Moment hierarchy for the spin-1/2 XYZ model in a field on the Cairo pentagonal lattice with the diagonals of its pentagons, J = (1, 1, 1, 1, 1), η = 0.5, Δ = −0.3, h = 2.5

Spins 1/2 with Pauli matrices X, Y, Z sit on the infinite Cairo pentagonal lattice with the diagonals of its pentagons. Its 2D cell has six sites (A1, A2, B1 to B4), and B3(0,1) is B3 shifted by (0,1) cells. Each cell's 30 bonds form five symmetry classes:
class 1, J₁ = 1: A1–B1, A1–B2, A1–B3(0,1), A1–B4(1,0), A2–B1(−1,0), A2–B2, A2–B3, A2–B4(0,−1) (making a connected net)
class 2, J₂ = 1: B1–B3, B2–B4 (making dimers)
class 3, J₃ = 1: A1–A2, A1–A2(1,0), A1–A2(0,1), A1–A2(1,1) (diagonals, making a connected net)
class 4, J₄ = 1: B1–B2, B1–B2(1,0), B1–B4(1,0), B1–B4(1,−1), B2–B3, B2–B3(0,1), B3–B4(0,−1), B3–B4(1,−1) (diagonals, making a connected net)
class 5, J₅ = 1: A1–B1(0,1), A1–B2(1,0), A1–B3, A1–B4, A2–B1, A2–B2(0,−1), A2–B3(−1,0), A2–B4 (diagonals, making a connected net)
H = Σ J (XᵢXⱼ + η YᵢYⱼ + Δ ZᵢZⱼ) − h Σ Zᵢ counts each bond once, with η = 0.5, Δ = −0.3 and h = 2.5. Bound the ground-state energy per site, e.

Bounds and proved ranges are rounded outwards (lower ends down, upper ends up), and the levels in the term-by-term sum down. Gaps and percentages come from the printed numbers.

Let x₁, x₂, x₃, x₄, x₅ be the means of ⟨XX⟩ over each class, y₁, y₂, y₃, y₄, y₅ those of ⟨YY⟩ over each class, z₁, z₂, z₃, z₄, z₅ those of ⟨ZZ⟩ over each class and m(A), m(B) those of ⟨Z⟩ over each letter's sites. Then e = (4/3)x₁ + (1/3)x₂ + (2/3)x₃ + (4/3)x₄ + (4/3)x₅ + (2/3)y₁ + (1/6)y₂ + (1/3)y₃ + (2/3)y₄ + (2/3)y₅ − 0.4 z₁ − 0.1 z₂ − 0.2 z₃ − 0.4 z₄ − 0.4 z₅ − (5/6)m(A) − (5/3)m(B). Let each bond take the field (5/24)|J| from an A site and (5/18)|J| from a B site. One bond splits into blocks with ZZ = −1 and 1, with levels 0.3 ± √(1.5² + (5/72)²), −0.3 ± √(0.5² + (35/72)²) in classes 1 and 5; −1.2, 1.8, −0.3 ± √(0.5² + (5/9)²) in classes 2 and 4; −1.2, 1.8, −0.3 ± √(0.5² + (5/12)²) in class 3. Term by term, e ≥ −(8/3) × 1.2017 − (7/3) × 1.2 > −6.0046.

Any state bounds e from above. These repeat a unit along the given cell vectors, perhaps with commuting or disjoint gates on top, so that interval arithmetic can evaluate them on the infinite lattice.
optimized unit | repeated by | e ≤
six unentangled spins | (1,0) (0,1) | −4 + 10⁻⁶
six spins with 30 commuting gates exp(−iθSᶻSᶻ), one a bond, in local axes | (1,0) (0,1) | −4.0374
one 16-site and one 8-site cluster | (2,0) (0,2) | −4.0251
one 16-site and one 8-site cluster joined by five 4-site gates | (2,−2) (1,1) | −4.0339

The matrix ⟨P†Q⟩ over any list of operators is positive semidefinite in every state. A ground state averaged over symmetries keeps its energy, so entries can be equated under translations and 8 point operations, and many vanish or coincide by spin symmetries and time reversal. Optimizing over the remaining entries, or moments, is a semidefinite program, whose dual certificate is verified in interval arithmetic. Lists are centred on A1 and B1, with 1 included, and reach is the sum of an operator's sites' distances from the centre, in bonds. For example, with A1, B1, A2, B3 as sites 0 to 3, the matrix's real part includes
P \ Q | X₀ | X₁ | X₂ | iZ₀Y₂ | iZ₀Y₃
X₀ | 1 | x₁ | x₃ | y₃ | y₅
X₁ | x₁ | 1 | x₅ | 0 | 0
X₂ | x₃ | x₅ | 1 | −z₃ | 0
iZ₀Y₂ | y₃ | 0 | −z₃ | 1 | y₁
iZ₀Y₃ | y₅ | 0 | 0 | y₁ | 1

rung | operators added (how many at each centre) | moments | e ≥ | relative gap to −4.0374 | seconds
1 | X, Y, Z to reach 1 (39+30); H's own bond strings to reach 1 (36+27) | 185 | −4.0592 | 0.54% | 0.1
2 | X, Y, Z to reach 2 (111+93) | 599 | −4.0495 | 0.30% | 0.4
3 | other Pauli strings on bonds to reach 1 (72+54) | 1029 | −4.0438 | 0.16% | 1
4 | X, Y, Z to reach 4 (363+342) | 3868 | −4.0427 | 0.13% | 26

Starting from rung 3's −4.0438, each group of operators is either dropped or extended by one shell, and the extensions' gains were used to choose rung 4:
operators | e ≥ if dropped | next reach (how many) | moments | e ≥ if extended
X, Y, Z | −4.0612 | 3 (219+198) | 2251 | −4.0428
H's own bond strings | −4.0438 | 2 (120+84) | 2340 | −4.0438
other Pauli strings on bonds | −4.0495 | 2 (240+168) | 2707 | −4.0436
Dropping X, Y, Z costs most, 0.0174 or 272% of that rung's gap. Of the extensions that were run, that of X, Y, Z gains most, 0.001 or 16% of that rung's gap.

Rung 4 raises the −6.0046 found by hand to −4.0427, with a separate certificate that isn't printed. So −4.0427 ≤ e ≤ −4.0374, which is 0.0374 to 0.0427 below the unentangled state's −4. Minimizing and maximizing a mean under rung 3 and e ≤ −4.0374 bounds it too.
symmetry-averaged mean | rung 4, uncertified | best trial state | proved range
x₁ | −0.021 | −0.019 | −0.050 to 0.007
x₂ | −0.019 | −0.020 | −0.084 to 0.049
x₃ | −0.036 | −0.028 | not run
x₄ | −0.046 | −0.038 | not run
x₅ | −0.036 | −0.030 | not run
y₁ | 0.026 | 0.025 | not run
y₂ | 0.026 | 0.026 | not run
y₃ | 0.035 | 0.031 | not run
y₄ | 0.045 | 0.040 | not run
y₅ | 0.036 | 0.033 | not run
z₁ | 0.986 | 0.991 | not run
z₂ | 0.986 | 0.991 | not run
z₃ | 0.987 | 0.992 | not run
z₄ | 0.988 | 0.992 | not run
z₅ | 0.987 | 0.992 | not run
m(A) | 0.993 | 0.995 | not run
m(B) | 0.993 | 0.995 | 0.981 to 0.998
XX on A1–B1(−1,0) (2 steps) | 0.012 | not run | −0.017 to 0.046
XX on A1–A1(1,0) (2 steps) | 0.016 | not run | −0.027 to 0.077
XX on A1–B1(0,−1) (3 steps) | −0.005 | not run | −0.058 to 0.038
XX on A1–A2(−1,0) (3 steps) | −0.004 | not run | not run
XX on A1–B1(−2,0) (4 steps) | 0.002 | not run | not run

At other values of h, rung 3 and a state with commuting gates, its repeating unit and angles chosen afresh for each row, give these bounds, beside some of the rung's uncertified means:
h | e ≥ | e ≤ | relative gap | m(A) | m(B) | XX on A1–B1(−1,0)
1 | −2.5687 | −2.5464 | 0.88% | 0.96 | 0.96 | 0.04
1.5 | −3.0549 | −3.0429 | 0.39% | 0.98 | 0.98 | 0.03
2 | −3.5484 | −3.5400 | 0.24% | 0.99 | 0.99 | 0.02
3 | −4.5402 | −4.5352 | 0.11% | 0.99 | 0.99 | 0.01
3.5 | −5.0373 | −5.0333 | 0.079% | 0.99 | 0.99 | 0.01
4.5 | −6.0328 | −6.0300 | 0.046% | 1.00 | 1.00 | 0.01